Cutting a C₂₁H₁₃ radical with one pentagon, three hexagons and one heptagon into fragments: lower bounds in the Hubbard model

The molecule is C₂₁H₁₃, with the SMILES [CH]1C=CC=Cc2c1ccc1c2cc2c3c(cccc31)C=C2. Its 21 carbons, numbered in that order, have one π orbital each, and the 25 bonds are 1–2–…–19, 20–21, 1–7, 6–11, 10–19, 13–21, 14–19 and 15–20. The Hamiltonian is H = −t Σ hᵢⱼ + U Σ nᵢ↑nᵢ↓, where hᵢⱼ = Σσ (c†ᵢσ cⱼσ + h.c.) hops along a bond. Here t = 1 and U = 4, so energies are in units of t.

We bound E₀, the lowest energy of this finite lattice model with 21 π electrons, using interacting pieces of at most seven atoms.

Bounds are rounded outwards (lower ones down, upper ones up), unless marked “about”. Gaps and percentages come from the printed numbers.

From above, the best determinant found gives −10.810 and a matrix-product state of bond dimension 300 gives E₀ ≤ −13.555, with a hopping energy of −23.2. For a lower bound, put xᵢ = nᵢ − 1 and qᵢ = xᵢ²/2. Since Σxᵢ = 0, the on-site terms equal 4Σqᵢ, and any multiple μΣxᵢ can be subtracted. If H is cut into pieces, E₀ is at least the sum of their lowest eigenvalues, each taken over all electron numbers N and spins S (Anderson's bound).

Start with the stars (an atom and its neighbours). Each term is shared equally among those of the 21 pieces that contain it. Here μ = 0. Like pieces share a row.

piece | how many | N, S | energy ≥
−(1/2)(h₁₂ + h₂₃) + (4/3)(q₁ + q₂ + q₃) | 4 | 3, 1/2 | −0.7932
−(1/2)(h₁₂ + h₁₇) + (4/3)(q₁ + q₂) + q₇ | 8 | 3, 1/2 | −0.8247
−(1/2)(h₁₇ + h₆₇ + h₇₈) + (4/3)(q₁ + q₈) + q₆ + q₇ | 3 | 4, 1 | −1.1152
−(1/2)(h₅₆ + h₆₇ + h₆,₁₁) + (4/3)q₅ + q₆ + q₇ + q₁₁ | 4 | 4, 1 | −1.1430
−(1/2)(h₁₁,₁₂ + h₁₂,₁₃) + q₁₁ + q₁₃ + (4/3)q₁₂ | 1 | 3, 1/2 | −0.8558
−(1/2)(h₁₃,₁₄ + h₁₄,₁₅ + h₁₄,₁₉) + q₁₃ + q₁₄ + q₁₅ + q₁₉ | 1 | 4, 1 | −1.1701

So E₀ ≥ −4×0.7932 − 8×0.8247 − 3×1.1152 − 4×1.1430 − 0.8558 − 1.1701 = −19.7139. The pieces' ground states disagree: ⟨h₅₆⟩ is 0.99 in {5, 6, 7, 11} but 1.32 in {4, 5, 6} (the trial state has 0.69), and ⟨q₁₄⟩ is 0.091 in {10, 14, 18, 19} but 0.187 in {13, 14, 15, 19} (the trial state has 0.135). Moving a little of a term to the piece where it contributes the higher energy raises the sum.

The next table tunes the shares, then adds a free-electron piece that spans the whole graph (its minimum is −Σ|one-electron levels|), and then lets overlapping pieces trade terms Sᵢ·Sⱼ, xᵢxⱼ and longer hops that cancel in the sum. Each entry has its own tuned μ.

pieces | how many | atoms in each | equal | tuned | free piece | trades | gap/hopping energy | seconds
bonds | 25 | 2 | −33.32 | −33.24 | −24.36 | −24.36 | 47% | 2.0
stars | 21 | 3–4 | −19.72 | −17.18 | −17.18 | −17.04 | 15% | 4.0
connected triples | 37 | 3 | −21.93 | −20.01 | −19.35 | −19.23 | 24% | 14
pentagons, hexagons and heptagons | 5 | 5–7 | −17.33 | −17.07 | −16.86 | −16.72 | 14% | 30
connected sets of four | 64 | 4 | −21.76 | −16.75 | −16.75 | −16.01 | 11% | 140
bonds with all their neighbours | 25 | 4–6 | −19.29 | −16.31 | −16.31 | −15.33 | 7.7% | 55

For the bonds with all their neighbours, the three steps remove 52%, 0% and 17% of the equal shares' gap. The connected sets of four end above the pentagons, hexagons and heptagons, although the latter have up to seven atoms. Without the free piece, the tuned bonds do worse than simply dropping U, which gives about −28.99.

Here is a whole certificate on the pentagons, hexagons and heptagons, with the shares from the column “free piece” rounded. Here μ = 0. A piece's slack is its mean in the trial state less its bound.

piece | copies | N, S | energy ≥ | slack
−(h₁₂ + h₂₃ + h₃₄ + h₄₅) − 0.9h₁₇ − 0.8h₅₆ − 0.7h₆₇ + 4(q₁ + q₂ + q₃ + q₄ + q₅) + 2.3q₆ + 2.1q₇ | 1 | 7, 1/2 | −3.652 | 0.354
−0.2h₆₇ − 0.6(h₆,₁₁ + h₁₀,₁₁) − 0.9(h₇₈ + h₉,₁₀) − h₈₉ + 1.7q₆ + 1.9q₇ + 4(q₈ + q₉) + 2.7(q₁₀ + q₁₁) | 1 | 6, 0 | −2.704 | 0.660
−0.2(h₁₀,₁₁ + h₁₃,₁₄) − 0.6h₁₀,₁₉ − 0.8(h₁₁,₁₂ + h₁₂,₁₃) − 0.5h₁₄,₁₉ + 1.3(q₁₀ + q₁₁) + 4q₁₂ + 1.5(q₁₃ + q₁₄) + 2.7q₁₉ + 0.1x₁₄ | 1 | 6, 0 | −2.041 | 0.717
−0.7(h₁₃,₁₄ + h₁₄,₁₅) − 0.9(h₁₃,₂₁ + h₁₅,₂₀) − h₂₀,₂₁ + 2.5q₁₃ + 2q₁₄ + 2.4q₁₅ + 4(q₂₀ + q₂₁) − 0.2x₁₄ | 1 | 5, 1/2 | −2.395 | 0.531
−0.2(h₁₄,₁₅ + h₁₄,₁₉) − 0.9h₁₅,₁₆ − (h₁₆,₁₇ + h₁₇,₁₈) − 0.7h₁₈,₁₉ + 0.5q₁₄ + 1.6q₁₅ + 4(q₁₆ + q₁₇ + q₁₈) + 1.3q₁₉ + 0.1x₁₄ | 1 | 6, 0 | −2.557 | 0.248
−0.1(h₁₇ + h₆₇ + h₇₈ + h₉,₁₀ + h₁₃,₁₄ + h₁₃,₂₁ + h₁₄,₁₅ + h₁₅,₁₆ + h₁₅,₂₀) − 0.2(h₅₆ + h₁₀,₁₁ + h₁₁,₁₂ + h₁₂,₁₃) − 0.4(h₆,₁₁ + h₁₀,₁₉) − 0.3(h₁₄,₁₉ + h₁₈,₁₉) | 1 | free | −3.570 | 0.854

So E₀ ≥ −3.652 − 2.704 − 2.041 − 2.395 − 2.557 − 3.570 = −16.919. The slacks add up to 3.364, which is this certificate's gap, and 25% of that lies in the free piece. The best entry in the table of all the cuts gives −15.33 ≤ E₀ ≤ −13.555.